Building Bazley's bound for ¹A₁g, ³A₁g and ³T₁u in BeH₆⁸⁺ (centred octahedron, R = 1.5 bohr)

Two electrons move in the continuum around fixed nuclei: H(1) and H(2) are the poles of a regular octahedron and H(3), H(4), H(5) and H(6) go round its equator, all at a distance R from Be at its centre, where R = 1.5. In atomic units Ĥ = h₁ + h₂ + 1/r₁₂, with h = −∇²/2 − 4/r_Be − 1/r_H(1) − 1/r_H(2) − 1/r_H(3) − 1/r_H(4) − 1/r_H(5) − 1/r_H(6). Energies omit the nuclear repulsion, 6·4/1.5 + 12·1/2.1213 + 3·1/3 ≈ 22.657. The point group is Oh, with Be at (0, 0, 0) and H(1) at (0, 1.50, 0) and the others placed by symmetry. In each of the sectors ¹A₁g (totally symmetric), ³A₁g and ³T₁u (transforming like z), the levels are E₀ ≤ E₁ ≤ …, with each multiplet counted once. Which configurations carry the lower bound on E₀?

Bounds are rounded outwards (lower ones down, upper ones up). Gaps and percentages come from the printed numbers.

The states of h below −2.96 are counted by the eigenvalues above 1 of its Birman–Schwinger kernel. Expanding that in 1428 Sturmians, with a bound on the rest, shows that eigenvalue number 18 is at most 0.969, so there are only 17: 3×a₁g + 3×t₁u + eg + t₂g. Gaussian orbitals |i⟩ approximate those, and eg + t₂g + 2×t₁u + 2×a₁g more, marked °, allow for correlation. Bounds on their residuals prove h ≥ Σ eᵢ|i⟩⟨i| − 2.96(1 − P), where P projects on all 30. These are the main ones used below, with their radius about the centre of charge, their mean inverse distance from each kind of centre (which shows where they sit) and their e:

orbital | √⟨r²⟩ | ⟨1/r_Be⟩ | ⟨1/r_H(1)⟩ | e
1a₁g | 0.433 | 4.00 | 0.67 | −12.002
1t₁u | 1.18 | 1.10 | 0.67 | −5.898
2a₁g | 1.36 | 1.19 | 0.66 | −5.791
1t₂g | 1.7 | 0.69 | 0.56 | −3.920
2t₁u | 2.0 | 0.80 | 0.56 | −3.637
3a₁g | 2.3 | 0.79 | 0.48 | −3.350
3t₁u | 2.1 | 0.54 | 0.54 | −3.047
4t₁u° | 1.5 | 1.73 | 0.61 | −1.613
4a₁g° | 1.5 | 1.00 | 0.90 | −1.517
5a₁g° | 1.5 | 3.40 | 0.61 | −1.015

Without repulsion a configuration has its bare energy, the sum of its e. A state with an electron outside P is only known to lie above −12.002 − 2.96 = −14.962, a ceiling on every bound from these orbitals. Bazley's projection restores part of the repulsion: by Cauchy–Schwarz, 1/r₁₂ is at least the operator that is (Q r₁₂ Q)⁻¹ on a set Q of configurations and 0 elsewhere, so that replacement lowers every level. A bound is set either by an eigenvalue of the matrix inside Q or by something left outside. Q starts from the lowest configuration. Each later step adds the lowest one outside if that holds the bound down, and otherwise the one that gains most at that step. The first few give a certificate: with their bare energies D on a diagonal and a rounded matrix M ≥ Q r₁₂ Q, completing squares in D + M⁻¹ − x leaves as many negative ones as there are eigenvalues below x. That is done with the exact M⁻¹ and shown rounded, without terms under 0.0005, and rounding M and x can leave it a little below the table's row for the same configurations. The conclusions use each table's last row, and not these short certificates.

¹A₁g has 5·6/2 (a₁g⊗a₁g) + 5·6/2 (t₁u⊗t₁u) + 2·3/2 (eg⊗eg) + 2·3/2 (t₂g⊗t₂g) = 36 configurations. From above, 32 correlated Gaussians give −21.6556, which leaves 2.3484 to recover from bare (1a₁g)².

added to Q | its bare energy | bound set by | E₀ ≥ | recovered
(1a₁g)² | −12.002 − 12.002 = −24.004 | Q's matrix | −22.176 | 77.8%
1a₁g 2a₁g | −12.002 − 5.791 = −17.793 | Q's matrix | −22.104 | 80.9%
1a₁g 5a₁g° | −12.002 − 1.015 = −13.017 | Q's matrix | −22.065 | 82.6%
1a₁g 3a₁g | −12.002 − 3.350 = −15.352 | Q's matrix | −21.998 | 85.4%
1a₁g 4a₁g° | −12.002 − 1.517 = −13.519 | Q's matrix | −21.972 | 86.5%
1t₁u 4t₁u° | −5.898 − 1.613 = −7.511 | Q's matrix | −21.962 | 87.0%
(4t₁u°)² | −1.613 − 1.613 = −3.226 | Q's matrix | −21.955 | 87.3%
all 36 |  | Q's matrix | −21.872 | 90.8%

For the first three, with x = −22.071:

rows of M | rows of M⁻¹, to four decimals | diagonal of D + M⁻¹ − x
0.548  −0.178  −0.098 | 1.9547  0.2899  0.1995 | 0.0217
−0.178  1.324  −0.180 | 0.2899  0.8137  0.1431 | 5.0917
−0.098  −0.180  1.222 | 0.1995  0.1431  0.8554 | 9.9094

The quadratic form is about 9.909(v₃ + 0.020v₁ + 0.014v₂)² + 5.090(v₂ + 0.056v₁)² + 0.0015v₁². Outside Q nothing is below 1a₁g 3a₁g at −15.352, so E₀ ≥ −22.071, against the table's −22.065.

³A₁g has 5·4/2 (a₁g⊗a₁g) + 5·4/2 (t₁u⊗t₁u) + 2·1/2 (eg⊗eg) + 2·1/2 (t₂g⊗t₂g) = 22 configurations. From above, 32 correlated Gaussians give −16.9716, which leaves 0.8214 to recover from bare 1a₁g 2a₁g.

added to Q | its bare energy | bound set by | E₀ ≥ | recovered
1a₁g 2a₁g | −12.002 − 5.791 = −17.793 | Q's matrix | −17.054 | 90.0%
1a₁g 3a₁g | −12.002 − 3.350 = −15.352 | Q's matrix | −17.026 | 93.4%
1a₁g 5a₁g° | −12.002 − 1.015 = −13.017 | Q's matrix | −17.005 | 95.9%
1t₁u 4t₁u° | −5.898 − 1.613 = −7.511 | Q's matrix | −16.997 | 96.9%
1t₁u 2t₁u | −5.898 − 3.637 = −9.535 | Q's matrix | −16.989 | 97.9%
1a₁g 4a₁g° | −12.002 − 1.517 = −13.519 | Q's matrix | −16.985 | 98.4%
2t₁u 4t₁u° | −3.637 − 1.613 = −5.250 | Q's matrix | −16.985 | 98.4%
all 22 |  | Q's matrix | −16.983 | 98.6%

For the first three, with x = −17.006:

rows of M | rows of M⁻¹, to four decimals | diagonal of D + M⁻¹ − x
1.354  −0.371  −0.153 | 0.8073  0.1790  0.1740 | 0.0203
−0.371  2.186  −0.528 | 0.1790  0.5490  0.2532 | 2.2030
−0.153  −0.528  1.253 | 0.1740  0.2532  0.9260 | 4.9150

The quadratic form is about 4.915(v₃ + 0.035v₁ + 0.052v₂)² + 2.190(v₂ + 0.078v₁)² + 0.0009v₁². Outside Q nothing is below the ceiling at −14.962, so E₀ ≥ −17.006, against the table's −17.005.

³T₁u has 5·5 (a₁g⊗t₁u) + 5·2 (t₁u⊗eg) + 5·2 (t₁u⊗t₂g) = 45 configurations. From above, 64 correlated Gaussians give −16.9633, which leaves 0.9367 to recover from bare 1a₁g 1t₁u.

added to Q | its bare energy | bound set by | E₀ ≥ | recovered
1a₁g 1t₁u | −12.002 − 5.898 = −17.900 | Q's matrix | −17.071 | 88.5%
1a₁g 2t₁u | −12.002 − 3.637 = −15.639 | Q's matrix | −17.036 | 92.2%
1a₁g 4t₁u° | −12.002 − 1.613 = −13.615 | Q's matrix | −17.021 | 93.8%
1t₁u 2a₁g | −5.898 − 5.791 = −11.689 | Q's matrix | −17.013 | 94.7%
2a₁g 2t₁u | −5.791 − 3.637 = −9.428 | Q's matrix | −17.010 | 95.0%
2a₁g 4t₁u° | −5.791 − 1.613 = −7.404 | Q's matrix | −17.005 | 95.5%
1t₁u 1t₂g | −5.898 − 3.920 = −9.818 | Q's matrix | −17.004 | 95.7%
all 45 |  | Q's matrix | −16.979 | 98.3%

For the first three, with x = −17.023:

rows of M | rows of M⁻¹, to four decimals | diagonal of D + M⁻¹ − x
1.207  −0.353  −0.096 | 0.9050  0.2185  0.1583 | 0.0280
−0.353  1.863  −0.554 | 0.2185  0.6665  0.2970 | 2.0505
−0.096  −0.554  1.314 | 0.1583  0.2970  0.8978 | 4.3058

The quadratic form is about 4.306(v₃ + 0.037v₁ + 0.069v₂)² + 2.030(v₂ + 0.102v₁)² + 0.0009v₁². Outside Q nothing is below 1a₁g 3t₁u at −15.049, so E₀ ≥ −17.023, against the table's −17.021.

Taking out of the full Q every configuration with an orbital of one symmetry lowers the bounds by:

orbitals | ¹A₁g | ³A₁g | ³T₁u
a₁g | 2.132 (to bare (1a₁g)²) | 0.810 (to bare 1a₁g 2a₁g) | 0.921 (to bare 1a₁g 1t₁u)
t₁u | 0.070 | 0.017 | 0.921 (to bare 1a₁g 1t₁u)
t₂g | 0.001 | under 0.001 | 0.008
eg | under 0.001 | under 0.001 | 0.006

The full bounds took 32 s. In the vector that attains each (uncertified), the slack comes from the projected repulsion and from replacing h by e. Those two parts reach from the unrounded bound up to that vector's own true energy, and so need not add up to the gap to the Gaussians' upper bound. That gap is also given relative to the ionization energy (the ion's ground energy, from a separate trial function, less this level's upper bound: −12.000 + 21.655 = 9.655 for ¹A₁g, −12.000 + 16.971 = 4.971 for ³A₁g, −12.000 + 16.963 = 4.963 for ³T₁u).

sector | leading weights | true − projected repulsion | ⟨h₁ + h₂⟩ − bare | gap
¹A₁g | (1a₁g)² 0.990, 1a₁g 2a₁g 0.0067, 1a₁g 5a₁g° 0.0011 | 2.2825 − 2.0547 = 0.2278 | 0.0104 | 0.2164 (2.2%)
³A₁g | 1a₁g 2a₁g 0.991, 1a₁g 3a₁g 0.0070, 1a₁g 5a₁g° 0.0010 | 0.7939 − 0.7856 = 0.0083 | 0.0079 | 0.0114 (0.23%)
³T₁u | 1a₁g 1t₁u 0.985, 1a₁g 2t₁u 0.012, 1a₁g 4t₁u° 0.0011 | 0.8955 − 0.8830 = 0.0125 | 0.0050 | 0.0157 (0.32%)